Temple's bound with a proved gap for a 14-site piece of the square lattice in the Hubbard model

The sites, with one orbital each, lie on a square grid:

 1   2   3
     4   5   6   7   8
             9  10  11
            12  13  14

The 18 nearest-neighbour bonds are 1–2–3, 4–5–6–7–8, 9–10–11, 12–13–14, 2–4, 3–5, 6–9, 7–10, 8–11, 9–12, 10–13 and 11–14. The Hamiltonian is H = −t Σ hᵢⱼ + U Σ nᵢ↑nᵢ↓, where hᵢⱼ = Σσ (c†ᵢσ cⱼσ + h.c.) hops along a bond. Here t = 1 and U = 8, so energies are in units of t.

With four electrons and total spin 0, this finite lattice model has 3,185 multiplets, with energies E₀ ≤ E₁ ≤ …. We bound E₀ from both sides, using only products of the Hamiltonian with vectors.

Bounds are rounded outwards: lower ones (including Temple's ρ) down, and upper ones (the mean energies) up. Differences and percentages come from the printed numbers.

Temple's inequality says that a state with mean energy m and variance σ² gives E₀ ≥ m − σ²/(ρ − m), provided that m < ρ ≤ E₁. It follows from ⟨(H − E₀)(H − ρ)⟩ ≥ 0. A Ritz value for E₁ is an upper bound, so it can't serve as ρ. But the repulsion is positive, so no level Eⱼ falls as U grows, and at U = 0 all are known. The one-electron levels are ±2.8692, ±2.2361, ±1.4903, ±1.4142, ±0.7396 and 0 (four times). Listing their occupations from the lowest up, the free singlets begin:

level | occupations | energy
E₀ | 22 | −10.2106
E₁ | 211 | −9.4648
E₂ | 2101 | −9.3887
E₃ | 121 | −8.8317
E₄ | 1201 | −8.7556
E₅ | 202 | −8.7190

The free E₁ gives ρ = −9.465, but at U = 8 the best trial state has m = −9.099325, which is above it. So start from E₃ ≥ −8.832 and raise U in steps, with the start and the steps planned from the numerical low spectrum up to the final U. Eⱼ ≥ x means that at most j levels lie below x, so finding i of them in a window under x leaves at most j − i below the window, there and at all larger U. Residuals verify each value to 10⁻⁴ (0.02 s in all, without the planning).

U | known | eigenvalues found below that | conclusion
2.9 | E₃ ≥ −8.832 | −8.8371, −8.9015 | E₁ ≥ −8.902

So ρ = −8.902 is valid at U = 8, whereas such a chain from E₂ is estimated to end near −9.40. The trial states are Lanczos vectors grown from the free ground singlet, which has Σ⟨nᵢ↑nᵢ↓⟩ = 0.00207 + 0.05231 + 2×0.03455 + 0.06267 + 0.01878 + 2×0.01600 + 2×0.00386 + 0.06176 + 2×0.01795 + 0.00532 = 0.34763, and so m ≈ −10.2106 + 8×0.34763. The tridiagonal matrix begins with −7.43, 3.69, 10.79, 3.52, 4.84 on its diagonal and 4.23, 4.90, 8.93, 4.99 beside it. Lehmann's bound is Temple's for the vector of the same Krylov space that makes it highest. Widths are shares of the 1.67 that m gains in all.

Lanczos steps | m ≥ E₀ | σ² | ρ − m | Temple | width | Lehmann | width
0 | −7.429 | 17.9 | −1.473 | no bound | – | no bound | –
1 | −8.857 | 2.45 | −0.045 | no bound | – | no bound | –
2 | −8.9918 | 0.582 | 0.0898 | −15.5 | 390% | −14.5 | 330%
3 | −9.0618 | 0.207 | 0.1598 | −10.36 | 78% | −10.00 | 56%
4 | −9.080 | 0.0797 | 0.178 | −9.53 | 27% | −9.38 | 18%
6 | −9.0951 | 0.0128 | 0.1931 | −9.162 | 4.0% | −9.137 | 2.5%
8 | −9.09774 | 0.00573 | 0.19574 | −9.128 | 1.8% | −9.110 | 0.73%
10 | −9.0987 | 0.00150 | 0.1967 | −9.1064 | 0.46% | −9.1023 | 0.22%
12 | −9.0991 | 0.000866 | 0.1971 | −9.1035 | 0.26% | −9.1006 | 0.090%
15 | −9.09931 | 0.000089 | 0.19731 | −9.09977 | 0.028% | −9.09956 | 0.015%
20 | −9.099325 | 0.00000082 | 0.197325 | −9.099330 | 0.00030% | −9.099328 | 0.00018%

Taking E₀ ≈ −9.099325, after six steps the upper bound is off by 0.0042 and Temple's by 0.063. The inequality allows the admixed states to sit at ρ, 0.197 above E₀, while their typical excitation energy σ²/(m − E₀) is 0.0128/0.0042 ≈ 3.0. The numerical E₁ ≈ −8.582 in place of ρ would narrow Temple's last bracket by a factor of 2.62. Temple's last bound is −9.099330, and Lehmann's best gives −9.099328 ≤ E₀ ≤ −9.099325. This singlet is nondegenerate, with the next at least 0.197325 higher.